Classical Heisenberg spins on the breathing kagome lattice, with J₁, J₂ and J₄

The infinite breathing kagome lattice has sites (0,0), (2,0), (0,2), repeated with periods (5,0) and (0,5), with metric R² = x² + xy + y². Each site has a classical unit vector S in three dimensions, and H = Σ J Sᵢ·Sⱼ, counting each pair once, with couplings labelled by symmetry class.

class | R² | example | pairs per site
1 | 4 | (0,0) to (2,0) | 1
2 | 9 | (−3,0) to (0,0) | 1
4 | 25 | (0,0) to (5,0) | 2

Bound the ground-state energy per site, E₀, for (J₁, J₂, J₄) = (4, 2, 1), (−5, 1, −1), (8, 1, 8) and (−20, 13, 3).

Decimal bounds are rounded outwards (lower ones down, upper ones up). Gaps come from the printed bounds.

The Luttinger–Tisza method relaxes |S| = 1 on every site to ⟨|S|²⟩ = 1 on average. The energy is then a quadratic form in Fourier modes, so E₀ ≥ min λ(k), where λ is the lowest eigenvalue of Λ = ½ Σ J e^(ik·r), summed over the separations r from one sublattice to another. Here k·r = ux + vy, and the sublattices are those of (0,0), (0,2) and (2,0). The nonzero upper entries are
Λ₁₁ = J₄(cos 5u + cos 5v)
Λ₁₂ = (1/2)J₁ e^(2iv) + (1/2)J₂ e^(−3iv)
Λ₁₃ = (1/2)J₁ e^(2iu) + (1/2)J₂ e^(−3iu)
Λ₂₂ = J₄(cos(5u−5v) + cos 5v)
Λ₂₃ = (1/2)J₁ e^(i(2u−2v)) + (1/2)J₂ e^(i(−3u+3v))
Λ₃₃ = J₄(cos 5u + cos(5u−5v))

Symmetric points of the zone, with some exact eigenvalues, are:
k₁ = (0°, 0°): (4J₄ − J₁ − J₂)/2 (×2), J₁ + J₂ + 2J₄
k₂ = (36°, 0°): (−J₁ − J₂)/2, and two more
k₃ = (−24°, 24°): (−J₁ − J₂ − 2J₄)/2, (2J₁ − J₂ − 2J₄)/2, (2J₂ − J₁ − 2J₄)/2

For (4, 2, 1), in terms of each class's mean C = ⟨Sᵢ·Sⱼ⟩, the energy per site is E = 4C₁ + 2C₂ + 2C₄ ≥ −8. A squared sum of the spins a, b, c, … of a cluster is never negative, and averaging it over the cluster's symmetry images constrains these means. Brackets give the classes of its pairs. Elaborate squares can do better than simple ones, but are listed only where they match the best bound from λ.
On the equilateral triangle a (0,0), b (2,0), c (0,2) [all pairs in class 1], ⟨|a + b + c|²⟩ = 3 + 6C₁, so L₁ = 1 + 2C₁ ≥ 0.
On the straight row a (−3,0), b (0,0), c (2,0) [bc in class 1; ab in 2; ac in 4], L₂ = ⟨|a + b + c|²⟩ = 3 + 2C₁ + 2C₂ + 2C₄ ≥ 0. So E + 4 = L₁ + L₂ ≥ 0.
In floating point, λ = −1, −3, −4 at the symmetric points. The least found is −4, at k₃.
Coplanar spins at azimuth k·r + φ on the site at r (one φ for each sublattice), with k = (24°, −24°), φ = (0°, 168°, −168°), all at polar angle 90° (as whenever none is given), have C = (−1/2, −1/2, −1/2) and E = −4. So E₀ = −4. Relative to the size of the upper bound, the gaps were 100% (bonds) and 0 (squares). The lower bound used only ⟨|S|²⟩ = 1, so it holds for every mode. The uniform mode has eigenvalue 8, so at magnetization M, E ≥ −4 + 12M², and a field h ≥ 24, which adds −hM, saturates the spins.

For (−5, 1, −1), E = −5C₁ + C₂ − 2C₄ ≥ −8.
On the sites of L₂, ⟨|a + b − 2c|²⟩ = 6 − 4C₁ + 2C₂ − 4C₄, so L₃ = 3 − 2C₁ + C₂ − 2C₄ ≥ 0. So E + 6 = L₃ + 3(1 − C₁) ≥ 0.
Here λ = −6, −4.6904, −9/2 at the symmetric points. The least found is −6, at k₁.
Collinear spins with k = (0°, 0°), φ = (0°, 0°, 0°) have C = (1, 1, 1) and E = −6. So E₀ = −6. The gaps were 33% (bonds) and 0 (squares).

For (8, 1, 8), E = 8C₁ + C₂ + 16C₄ ≥ −25. Better, E + 20 = (7/2)L₁ + (1/2)L₂ + 15(1 + C₄) ≥ 0.
Here λ = 23/2, −17.1326, −25/2 at the symmetric points. The least found is −17.1326, at k₂. A grid of N steps along each reciprocal period misses at most B(2π/N)²/8, where B sums bounds on Λ's second derivatives in those phases. With B = 882/25, the grids N = 8, 64, 8192 (refined only where needed, in interval arithmetic) each have the least λ = −17.13255, and so prove E₀ ≥ −19.9, −17.176, −17.1326.
Coplanar spins with k = (48°, 24°), φ = (0°, −168°, 24°) have C = (−1/2, −1/2, −1/2) and E = −25/2. Noncoplanar spins, optimized in the 12-site cell with periods (10,0), (0,10) (directions not listed), have C = (−0.282602, 0.332347, −0.950255) and E ≤ −17.1325. So −17.1326 ≤ E₀ ≤ −17.1325. The gaps were 46% (bonds), 17% (squares) and 0.00058% (Luttinger–Tisza, all from the grid and rounding).

For (−20, 13, 3), E = −20C₁ + 13C₂ + 6C₄ ≥ −39.
On (0,−3), (−3,0), (0,0) [all pairs in class 2], ⟨|a + b + c|²⟩ = 3 + 6C₂, so L₄ = 1 + 2C₂ ≥ 0.
On the straight row a (−5,0), b (−3,0), c (0,0), d (2,0) [ab, cd in 1; bc in 2; ac, bd in 4; ad in a further class 6′, with R² = 49], ⟨|a − b + c − d|²⟩ = 4 − 4C₁ − 2C₂ + 4C₄ − 2C₆′, so 2 − 2C₁ − C₂ + 2C₄ − C₆′ ≥ 0. On a (0,0), b (7,0), c (0,2), d (0,5) [ac in 1; cd in 2; ad in 4; bc, bd in a further class 5, with R² = 39; ab in 6′], ⟨|2a + b − c + d|²⟩ = 7 − 4C₁ − 2C₂ + 4C₄ + 4C₆′ ≥ 0. Adding these two with weights 4 and 1 cancels C₆′ and leaves 15 − 12C₁ − 6C₂ + 12C₄ ≥ 0, or L₅ = 5 − 4C₁ − 2C₂ + 4C₄ ≥ 0. So E + 59/2 = 8L₄ + (3/2)L₅ + 14(1 − C₁) ≥ 0.
Here λ = −1, −28.1180, −59/2 at the symmetric points. The least found is −59/2, at k₃.
Coplanar spins with k = (24°, −24°), φ = (0°, 48°, −48°) have C = (1, −1/2, −1/2) and E = −59/2. So E₀ = −59/2. The gaps were 32% (bonds) and 0 (squares).